19 + 8 + 2 unequal charges on the sphere S² with the logarithmic repulsion −ln r

29 classical particles lie on the unit sphere in ℝ³: 19 of kind A with charge q = 1, 8 of kind B with charge q = 2 and 2 of kind C with charge q = 3. A pair at chord distance r has the energy qq′ times −ln r. Enclose the lowest total energy E₀.

Bounds are rounded outwards (lower ones down, upper ones up). Unless stated otherwise, gaps come from the printed bounds.

With t = x·y = 1 − r²/2, two unit charges have f(t) = −½ ln(2 − 2t). The zonal polynomials of S² are P₁ = t, P₂ = (3t² − 1)/2, P₃ = (5t³ − 3t)/2, P₄ = (35t⁴ − 30t² + 3)/8, … By the addition theorem, Σ_ij z_i z_j P_k(t_ij) ≥ 0 for any weights z.

First take z = q. Then any h = Σ c_k P_k ≤ f with c₁, c₂, … ≥ 0 gives E₀ ≥ [1681c₀ − 69h(1)]/2, as Σq = 41 and Σq² = 69. That is the Delsarte–Yudin problem for M = 1681/69 ≈ 24.362 equal particles. If their low multipoles vanished, a particle's partners would have Σ t^j = M⟨t^j⟩ − 1, with the uniform average ⟨t^j⟩, that is −1, 7.1208, −1, 3.8725, −1, 2.4803, … The best h of degree m touches f at the nodes t of their Gauss or Radau rule, with weights w, and proves 34.5 Σ w f. The table skips some m, and uses the unrounded t and w.
m | t (w) | f(t) | lower bound
1 | −0.043 (23.36) | −0.3675 | −296.3
2 | −1 (5.81), 0.274 (17.56) | −0.6931, −0.1867 | −251.9
3 | −0.600 (11.55), 0.501 (11.81) | −0.5814, 0.001350 | −231.1
4 | −1 (2.54), −0.332 (11.76), 0.602 (9.06) | −0.6931, −0.4901, 0.1137 | −224.10
5 | −0.792 (6.25), −0.074 (10.11), 0.670 (7) | −0.6382, −0.3821, 0.2082 | −220.59
7 | −0.889 (3.41), −0.458 (6.77), 0.154 (7.64), 0.714 (5.54) | −0.6646, −0.5349, −0.2630, 0.2795 | −219.10

A single h touches f at the same t for all pairs, whatever their charges. Instead give pairs of the kinds a and b their own h_ab = c_ab + Σ G_k[a, b] P_k ≤ f. If the matrices G_k are positive semidefinite, each multipole term T_k = ½ Σ_ij q_i q_j G_k[a_i, a_j] P_k(t_ij) is nonnegative, and E is a constant plus Σ_pairs qq′(f − h_ab) + Σ T_k. A certificate of degree 3, checked in interval arithmetic, is
h_AA = −0.2456 + 0.64 P₁ + 0.246 P₂ + 0.104 P₃
h_AB = −0.2462 + 0.628 P₁ + 0.233 P₂ + 0.089 P₃
h_AC = −0.2481 + 0.617 P₁ + 0.221 P₂ + 0.076 P₃
h_BB = −0.2477 + 0.618 P₁ + 0.223 P₂ + 0.077 P₃
h_BC = −0.2502 + 0.607 P₁ + 0.211 P₂ + 0.066 P₃
h_CC = −0.2532 + 0.597 P₁ + 0.2 P₂ + 0.057 P₃
The G_k pass an exact positivity test, with determinants 8.9×10⁻⁷, 1.4×10⁻⁷, 3.1×10⁻⁸. The constant is qq′c_ab for each pair, less ½q² Σ_k G_k[a, a] for each particle:
E₀ ≥ 171 × (−0.2456) + 304 × (−0.2462) + 114 × (−0.2481) + 112 × (−0.2477) + 96 × (−0.2502) + 9 × (−0.2532) − 9.5 × 0.99 − 16 × 0.918 − 9 × 0.854 = −230.9452.

Semidefinite programs give the best certificates. The middle columns are the dual optimum's nearest shell with at least 0.05 partners, as t (partners), and are uncertified.
degree | A around A | A around B | A around C | B around B | B around C | C around C | lower bound | seconds
1 | −0.007 (18) | −0.033 (19) | −0.061 (19) | −0.06 (7) | −0.088 (8) | −0.116 (1) | −296.1 | 0.09
2 | 0.322 (13.84) | 0.286 (14.53) | 0.248 (12.48) | 0.249 (4.92) | 0.209 (6.64) | 0.167 (1) | −251.7 | 0.2
3 | 0.561 (10) | 0.516 (9.27) | 0.466 (7.18) | 0.469 (3.25) | 0.417 (5.61) | 0.363 (0.44) | −230.8 | 0.2
6 | 0.787 (5.41) | 0.718 (3.22) | 0.627 (5.22) | 0.647 (3.14) | 0.555 (2.23) | 0.463 (1) | −218.53 | 0.3
9 | 0.829 (2.92) | 0.742 (4.59) | 0.68 (4.51) | 0.639 (1.86) | 0.567 (1.62) | 0.492 (1) | −217.634 | 0.5
15 | 0.828 (2.89) | 0.75 (3.98) | 0.679 (5.64) | 0.659 (1.87) | 0.58 (1.65) | −0.007 (0.87) | −217.5530 | 0.8
24 | 0.829 (2.58) | 0.75 (4.46) | 0.679 (6) | 0.659 (1.58) | 0.579 (1.37) | −0.003 (0.14) | −217.5515 | 2.0

The best of 800 numerical descents (point group C1) has its nearest pairs in these ranges (up to four in a row).
pairs | t (partners) | energy of all such pairs
A around A | 0.86 to 0.75 (3.16), 0.62 (0.11), 0.55 to −0.99 (14.74) | −38.1848
A around B | 0.78 to 0.72 (3.75), 0.51 (0.13), 0.45 to −0.99 (15.13) | −82.5933
A around C | 0.7 to 0.67 (4.5), 0.35 to 0.18 (3.5), 0.09 (0.5), 0.02 (0.5) | −30.9945
B around B | 0.68 to 0.65 (1.75), 0.25 to 0.19 (1.25), −0.12 to −0.14 (0.75), −0.24 to −0.33 (1) | −33.1050
B around C | 0.59 to 0.57 (2.5), 0.09 to 0.02 (2.5), −0.06 (0.5), −0.44 (0.5) | −26.4155
C around C | −0.98 (1) | −6.2018
So −217.5515 ≤ E₀ ≤ −217.4949. Relative to the correlation energy (the 61.82 saved over random positions), the gap is 2.6% with a single h of degree 7, and with matrices 127% at degree 1, 55% at 2, 22% at 3, 1.7% at 6, 0.23% at 9, 0.094% at 15 and 0.092% at 24.

From unrounded values, the last gap comes from f − h on AA pairs (26%), f − h on AB pairs (17%), T₁₁ (8%), T₉ (7%) and other terms, each no larger (42% in all). In the degree-24 certificate, the top eigenvectors of G₁, G₂, …, times the charges, weight a C 2.85, 2.56, 2.14, 1.61, 1, 0.34, −0.35 times as much as an A, against the charge ratio 3.